Building Bazley's bound for ¹Σ⁺, ³Σ⁺ and ³Π in LiHeH₂⁵⁺ (line, R = 1.25 bohr)

Two electrons move in the continuum around fixed nuclei: Li, H(1), H(2) and He lie on a line in that order, with spacing R, where R = 1.25. In atomic units Ĥ = h₁ + h₂ + 1/r₁₂, with h = −∇²/2 − 3/r_Li − 1/r_H(1) − 1/r_H(2) − 2/r_He. Energies omit the nuclear repulsion, 1/1.25 + 2/1.25 + 3/1.25 + 2/2.5 + 3/2.5 + 6/3.75 = 8.4. The point group is C∞v, of whose rotations about the z axis only multiples of 45° are used to sort the states. In each of the sectors ¹Σ⁺ (totally symmetric), ³Σ⁺ and ³Π (transforming like x), the levels are E₀ ≤ E₁ ≤ …, with each multiplet counted once. Which configurations carry the lower bound on E₀?

Bounds are rounded outwards (lower ones down, upper ones up). Gaps and percentages come from the printed numbers.

The states of h below −1.48 are counted by the eigenvalues above 1 of its Birman–Schwinger kernel. Expanding that in 1540 Sturmians, with a bound on the rest, shows that eigenvalue number 18 is at most 0.976, so there are only 17: 7×σ + 4×π + δ. Gaussian orbitals |i⟩ approximate those, and 3×σ + 2×π more, marked °, allow for correlation. Bounds on their residuals prove h ≥ Σ eᵢ|i⟩⟨i| − 1.48(1 − P), where P projects on all 24. These are the main ones used below, with their radius about the centre of charge, their mean inverse distance from each kind of centre (which shows where they sit) and their e:

orbital | √⟨r²⟩ | ⟨1/r_Li⟩ | ⟨1/r_H(1)⟩ | ⟨1/r_H(2)⟩ | ⟨1/r_He⟩ | e
1σ | 1.65 | 2.96 | 0.85 | 0.41 | 0.27 | −6.267
2σ | 1.80 | 0.38 | 0.67 | 1.13 | 1.46 | −4.223
3σ | 1.54 | 0.71 | 1.22 | 0.78 | 0.93 | −3.713
1π | 1.84 | 0.75 | 0.72 | 0.50 | 0.33 | −2.746
4σ | 1.8 | 0.64 | 0.83 | 1.06 | 0.85 | −2.653
5σ | 2.6 | 0.79 | 0.52 | 0.37 | 0.26 | −2.332
2π | 2.2 | 0.47 | 0.51 | 0.62 | 0.55 | −2.265
6σ | 2.7 | 0.44 | 0.50 | 0.49 | 0.44 | −1.961
3π | 2.7 | 0.45 | 0.48 | 0.47 | 0.49 | −1.714
4π | 3.3 | 0.40 | 0.40 | 0.34 | 0.28 | −1.534
9σ° | 2.1 | 1.22 | 0.94 | 0.63 | 0.51 | −1.124
5π° | 2.3 | 0.82 | 0.62 | 0.60 | 0.46 | −1.078
10σ° | 2.3 | 2.53 | 0.66 | 0.39 | 0.27 | −1.002
6π° | 2.6 | 0.92 | 0.69 | 0.49 | 0.35 | −0.554

Without repulsion a configuration has its bare energy, the sum of its e. A state with an electron outside P is only known to lie above −6.267 − 1.48 = −7.747, a ceiling on every bound from these orbitals. Bazley's projection restores part of the repulsion: by Cauchy–Schwarz, 1/r₁₂ is at least the operator that is (Q r₁₂ Q)⁻¹ on a set Q of configurations and 0 elsewhere, so that replacement lowers every level. A bound is set either by an eigenvalue of the matrix inside Q or by something left outside. Q starts from the lowest configuration. Each later step adds the lowest one outside if that holds the bound down, and otherwise the one that gains most at that step. The first few give a certificate: with their bare energies D on a diagonal and a rounded matrix M ≥ Q r₁₂ Q, completing squares in D + M⁻¹ − x leaves as many negative ones as there are eigenvalues below x. That is done with the exact M⁻¹ and shown rounded, without terms under 0.0005, and rounding M and x can leave it a little below the table's row for the same configurations. The conclusions use each table's last row, and not these short certificates.

¹Σ⁺ has 10·11/2 (σ⊗σ) + 6·7/2 (π⊗π) + 1·2/2 (δ⊗δ) = 77 configurations. From above, 256 correlated Gaussians give −10.8501, which leaves 1.6839 to recover from bare (1σ)².

added to Q | its bare energy | bound set by | E₀ ≥ | recovered
(1σ)² | −6.267 − 6.267 = −12.534 | Q's matrix | −11.188 | 79.9%
1σ 10σ° | −6.267 − 1.002 = −7.269 | Q's matrix | −11.158 | 81.7%
1σ 5σ | −6.267 − 2.332 = −8.599 | Q's matrix | −11.109 | 84.6%
1σ 3σ | −6.267 − 3.713 = −9.980 | Q's matrix | −11.094 | 85.5%
1σ 6σ | −6.267 − 1.961 = −8.228 | Q's matrix | −11.080 | 86.3%
1σ 2σ | −6.267 − 4.223 = −10.490 | Q's matrix | −11.073 | 86.8%
1σ 4σ | −6.267 − 2.653 = −8.920 | Q's matrix | −11.066 | 87.2%
all 77 |  | Q's matrix | −11.005 | 90.8%

For the first three, with x = −11.112:

rows of M | rows of M⁻¹, to four decimals | diagonal of D + M⁻¹ − x
0.744  −0.165  −0.180 | 1.4470  0.2429  0.2029 | 0.0250
−0.165  1.398  −0.497 | 0.2429  0.8303  0.2429 | 4.6733
−0.180  −0.497  1.879 | 0.2029  0.2429  0.6159 | 3.1289

The quadratic form is about 4.673(v₂ + 0.052v₁ + 0.052v₃)² + 3.116(v₃ + 0.061v₁)² + 0.0008v₁². Outside Q nothing is below 1σ 2σ at −10.490, so E₀ ≥ −11.112, against the table's −11.109.

³Σ⁺ has 10·9/2 (σ⊗σ) + 6·5/2 (π⊗π) = 60 configurations. From above, 256 correlated Gaussians give −10.1461, which leaves 0.3439 to recover from bare 1σ 2σ.

added to Q | its bare energy | bound set by | E₀ ≥ | recovered
1σ 2σ | −6.267 − 4.223 = −10.490 | Q's matrix | −10.166 | 94.2%
1σ 3σ | −6.267 − 3.713 = −9.980 | Q's matrix | −10.157 | 96.8%
2σ 3σ | −4.223 − 3.713 = −7.936 | Q's matrix | −10.156 | 97.1%
2σ 4σ | −4.223 − 2.653 = −6.876 | Q's matrix | −10.155 | 97.4%
1σ 6σ | −6.267 − 1.961 = −8.228 | Q's matrix | −10.155 | 97.4%
2σ 9σ° | −4.223 − 1.124 = −5.347 | Q's matrix | −10.154 | 97.7%
2σ 5σ | −4.223 − 2.332 = −6.555 | Q's matrix | −10.154 | 97.7%
all 60 |  | Q's matrix | −10.152 | 98.3%

For the first three, with x = −10.158:

rows of M | rows of M⁻¹, to four decimals | diagonal of D + M⁻¹ − x
3.09  −0.77  −0.21 | 0.3555  0.1206  0.0269 | 0.0235
−0.77  2.25  0.09 | 0.1206  0.4860  −0.0078 | 0.6640
−0.21  0.09  2.37 | 0.0269  −0.0078  0.4246 | 2.6466

The quadratic form is about 2.647(v₃ + 0.010v₁ − 0.003v₂)² + 0.664(v₂ + 0.182v₁)² + 0.0013v₁². Outside Q nothing is below 1σ 4σ at −8.920, so E₀ ≥ −10.158, against the table's −10.156.

³Π has 10·6 (σ⊗π) + 6·1 (π⊗δ) = 66 configurations. From above, 256 correlated Gaussians give −8.4219, which leaves 0.5911 to recover from bare 1σ 1π.

added to Q | its bare energy | bound set by | E₀ ≥ | recovered
1σ 1π | −6.267 − 2.746 = −9.013 | 1σ 2π | −8.532 | 81.4%
1σ 2π | −6.267 − 2.265 = −8.532 | Q's matrix | −8.461 | 93.4%
1σ 4π | −6.267 − 1.534 = −7.801 | Q's matrix | −8.454 | 94.6%
1σ 6π° | −6.267 − 0.554 = −6.821 | Q's matrix | −8.449 | 95.4%
1π 5σ | −2.746 − 2.332 = −5.078 | Q's matrix | −8.446 | 95.9%
1σ 5π° | −6.267 − 1.078 = −7.345 | Q's matrix | −8.445 | 96.1%
3σ 2π | −3.713 − 2.265 = −5.978 | Q's matrix | −8.444 | 96.3%
all 66 |  | Q's matrix | −8.434 | 98.0%

For the first three, with x = −8.455:

rows of M | rows of M⁻¹, to four decimals | diagonal of D + M⁻¹ − x
1.784  −0.523  −0.342 | 0.6061  0.1121  0.0662 | 0.0481
−0.523  2.856  −0.047 | 0.1121  0.3709  0.0174 | 0.2939
−0.342  −0.047  3.211 | 0.0662  0.0174  0.3187 | 0.9727

The quadratic form is about 0.973(v₃ + 0.068v₁ + 0.018v₂)² + 0.294(v₂ + 0.378v₁)² + 0.0017v₁². Outside Q nothing is below 1σ 3π at −7.981, so E₀ ≥ −8.455, against the table's −8.454.

Taking out of the full Q every configuration with an orbital of one symmetry lowers the bounds by:

orbitals | ¹Σ⁺ | ³Σ⁺ | ³Π
σ | 1.529 (to bare (1σ)²) | 0.338 (to bare 1σ 2σ) | 0.579 (to bare 1σ 1π)
π | 0.030 | under 0.001 | 0.579 (to bare 1σ 1π)
δ | under 0.001 | unused | 0.001

The full bounds took 52 s. In the vector that attains each (uncertified), the slack comes from the projected repulsion and from replacing h by e. Those two parts reach from the unrounded bound up to that vector's own true energy, and so need not add up to the gap to the Gaussians' upper bound. That gap is also given relative to the ionization energy (the ion's ground energy, from a separate trial function, less this level's upper bound: −6.264 + 10.850 = 4.586 for ¹Σ⁺, −6.264 + 10.146 = 3.882 for ³Σ⁺, −6.264 + 8.421 = 2.157 for ³Π).

sector | leading weights | true − projected repulsion | ⟨h₁ + h₂⟩ − bare | gap
¹Σ⁺ | (1σ)² 0.974, 1σ 3σ 0.0085, 1σ 2σ 0.0059 | 1.6087 − 1.4433 = 0.1654 | 0.0145 | 0.1549 (3.4%)
³Σ⁺ | 1σ 2σ 0.966, 1σ 3σ 0.033, 2σ 3σ 0.00010 | 0.3217 − 0.3207 = 0.0010 | 0.0043 | 0.0059 (0.15%)
³Π | 1σ 1π 0.837, 1σ 2π 0.155, 1σ 4π 0.0054 | 0.5014 − 0.4933 = 0.0081 | 0.0059 | 0.0121 (0.56%)